A wire with five sharp bends

A hard-walled strip of width 1 has mitred corners. Its centre line comes from infinity, turns 60° left at A, runs 4, turns 135° right at B, runs 3, turns 135° left at C, runs 4, turns 60° right at D, runs 3, turns 30° right at E, and goes on for ever. Bound the eigenvalues λₙ of −∇² below the continuum's edge π².

Bounds are rounded outwards (lower ones down, upper ones up), and the sector's radius is rounded down. Gaps and binding energies come from the printed numbers.

A 45° sector of radius 2.613 fits into the outer corner at B, out to the inner corner. The first zero of J₄ is below 7.589, so λ₁ ≤ (7.589/2.613)² ≤ 8.436, which is already below the edge.

Let the two leads start 1/4 beyond the first and last inner corners. Cut each lead off. A hard wall at the cut raises the levels. A Robin wall with the coefficient κ = √(t − ε), where t is that lead's threshold, can only lower any level that lies below the energy ε. With ε at the edge, finite elements (Lehmann–Goerisch from below, Ritz from above) bracket the count:

lead kept, in widths | Robin levels ≥ | hard levels ≤ | count | time
0 | 6.715, 7.301, 9.531, 9.699, 10.17 | 6.718, 7.304, 9.799, 10.55 | 3 to 4 | 0.7 s
1/2 | 6.715, 7.301, 9.623, 9.713, 10.11 | 6.718, 7.304, 9.782, 10.21 | 3 to 4 | 1.2 s
3/2 | 6.715, 7.302, 9.695, 9.728, 10.03 | 6.718, 7.304, 9.761, 9.905 | 3 to 4 | 0.9 s

Putting ε at each level gives the lower bounds below, and trial tails that decay at the rate κ give the upper ones. Binding is the edge minus the upper bound.

n | κ | lower | upper | binding/edge | gap/binding
1 | 1.775 | 6.71625 | 6.71689 | 31.9% | 0.020%
2 | 1.601 | 7.30308 | 7.30320 | 26.0% | 0.0047%
3 | 0.3561 | 9.74267 | 9.74272 | 1.29% | 0.039%
4 | 0.3357 | 9.75667 | 9.75684 | 1.14% | 0.15%

So exactly four levels lie below the edge, and the hard walls miss one. By the same method, a lone bend has its lowest level in [9.8597, 9.8599] at 30°, [9.7195, 9.7199] at 60° and [6.9769, 6.9784] at 135°. So by the upper bounds λ₁ binds 1.09 times as strongly as the sharpest bend alone. The table gives the trial probabilities (uncertified).

n | AB | BC | CD | DE | both ends | sum as rounded
1 | 23.0% | 53.9% | 23.0% | <0.1% | <0.1% | 99.9%
2 | 28.4% | 43.1% | 28.4% | <0.1% | <0.1% | 99.9%
3 | 0.5% | 0.2% | 33.6% | 53.5% | 12.2% | 100.0%
4 | 36.8% | 0.3% | 0.4% | 0.6% | 61.9% | 100.0%